Zero-point energy of ⁹Be⁷⁵As from local energies

The ⁴Σ⁻ state of ⁹Be⁷⁵As, not rotating and with electron spin ignored, is modelled in cm⁻¹ on the whole line by

H = −9.241 d²/dx² + V, V = 6750y² + 1800y³ + 400y⁴, y = 1 − e⁻ˣ < 1.

Here x = 2.1(r − 2.208) for a bond length r in Å, and the reduced mass 8.0445 u gives the kinetic coefficient K = 9.241. V was fitted to CCSD(T)/def2-TZVPP energies from 1.88 to 2.74 Å (rms error 10 cm⁻¹ about its unrounded minimum) and made to keep a single well outside that range; the rounded numbers define H.

Enclose the lowest eigenvalue E₀, and test the spectroscopic formulas for ⁹Be⁷⁵As against it. All claims are about this model, not about experiment.

Bounds, including any figure marked "at least", are rounded outwards (lower ones down, upper ones up). Slacks and percentages come from the printed numbers.

Expanding, V = 6750(x² − 0.7333x³ + 0.2426x⁴ + …). Perturbation theory then gives levels Y₀₀ + ωₑ(v + ½) − ωₑxₑ(v + ½)², with ωₑ = 2√(9.241·6750) = 499.50676, ωₑxₑ = 5.95531 and Dunham's constant Y₀₀ = −0.24643.

A Morse curve D(y − η)² has levels (2v + 1)√(KD)(1 − η) − K(v + ½)². With D = 4765 and η = −0.0095, V minus that curve is about −0.43 − 90.53y + 1985y² + 1800y³ + 400y⁴, which is at least −1.45 (lowest at y = 0.022). So

E₀ ≥ √(9.241·4765)·1.0095 − 9.241/4 − 1.45 ≥ 208.0.

For A = d/dx + W(y), H = K A†A + U with U = V − KW² + K(1 − y)dW/dy, so E₀ ≥ min U. A linear W repeats the Morse comparison. A term wy² in W would cancel the 1800y³ at w ≈ 3.61, and keeps U bounded below for |w| < √(400/9.241) = 6.58. Take

W = −0.36635 + 26.963y + 3.595y²,
U ≈ 247.925 − 0.159y − 10.34y² + 8.503y³ + 280.6y⁴.

U has minima 247.829 at y = −0.144 and 247.828 at y = 0.129, so E₀ ≥ 247.82. That removes 99% of the Morse bound's slack. It is still 0.20 under the best upper bound below, 248.023967. In an uncertified grid solution the discarded K⟨A†A⟩ accounts for 0.00052 cm⁻¹, and the rest is the mean of U above the bound.

From above, take φ = exp(−26.7x − 27e⁻ˣ). Integrating by parts, 54⟨yⁿ⁺¹⟩ = (0.6 − n)⟨yⁿ⟩ + n⟨yⁿ⁻¹⟩, so ⟨y⟩ = 0.01111, ⟨y²⟩ = 0.01843621, ⟨y³⟩ = −6.645×10⁻⁵ and ⟨y⁴⟩ = 0.001027. The kinetic energy is 9.241·26.7/2, and

E₀ ≤ ⟨H⟩ ≈ 123.3674 + 124.4444 − 0.1196 + 0.4109, at most 248.104.

The local energy Hφ/φ ≈ 248.68 − 99.8y + 13.31y² + 1800y³ + 400y⁴ has variance σ² = 121.21. Also V ≥ 4840(y + 0.03)² − 15, which puts E₁ above 617.7. Temple's inequality, E₀ ≥ ⟨H⟩ − σ²/(E₁ − ⟨H⟩), then lowers ⟨H⟩ by 121.21/(617.7 − 248.104) ≈ 0.3280, to E₀ ≥ 247.775.

Now multiply φ by a polynomial F(y). Any positive ψ gives Barta's bound E₀ ≥ min Hψ/ψ, which is the factorization with W = −ψ′/ψ; a linear program chooses F for it. Temple's bound uses the F of lowest energy (Ritz's). Each slack is the distance below 248.023967, relative to the anharmonic shift |E₀ − ωₑ/2| = 1.73.

degree ≤ | Barta | slack | Temple | slack | Ritz (upper) | time
0 | −16563.4 | 972000% | 247.775 | 14% | 248.104 | 300 ms
2 | −8032.5 | 479000% | 247.80 | 13% | 248.099 | 400 ms
4 | −2885.1 | 181000% | 248.0214 | 0.15% | 248.02436 | 500 ms
6 | −50.3 | 17200% | 248.023949 | 0.0010% | 248.023969 | 700 ms
8 | 248.007 | 0.98% | 248.023964 | 0.00017% | 248.023967 | 2.2 s

Barta's certificate for degree ≤ 6 is F = 1 + 3.08y + 15.94y² + 38.01y³ + 43.85y⁴ + 23.043y⁵ + 4.632y⁶. Its local energy dips to −50.30 at y = −3.190, −41.11 at y = −1.553, −49.53 at y = −0.624 and −47.83 at y = −0.030, while φ has an rms width of 0.14 in y. Sturm's theorem shows that neither F nor (H + 50.3)(Fφ)/φ has a root with y ≤ 1.

Barta's bound passes Temple's for φ alone at degree 8. For ⁹Be⁷⁵As the best enclosure is 248.023964 ≤ E₀ ≤ 248.023967 cm⁻¹. Hence ωₑ/2 = 249.75 is too high by at least 1.7, ωₑ/2 − ωₑxₑ/4 = 248.265 is too high by at least 0.24 and ωₑ/2 − ωₑxₑ/4 + Y₀₀ = 248.01812 is too low by at least 0.0058.

Gaps and ratios use the printed bounds unless stated. Intermediate decimals and uncertified values are each rounded from full precision. The final lower bound is the table's at degree 8, and the worked certificates are lower rungs.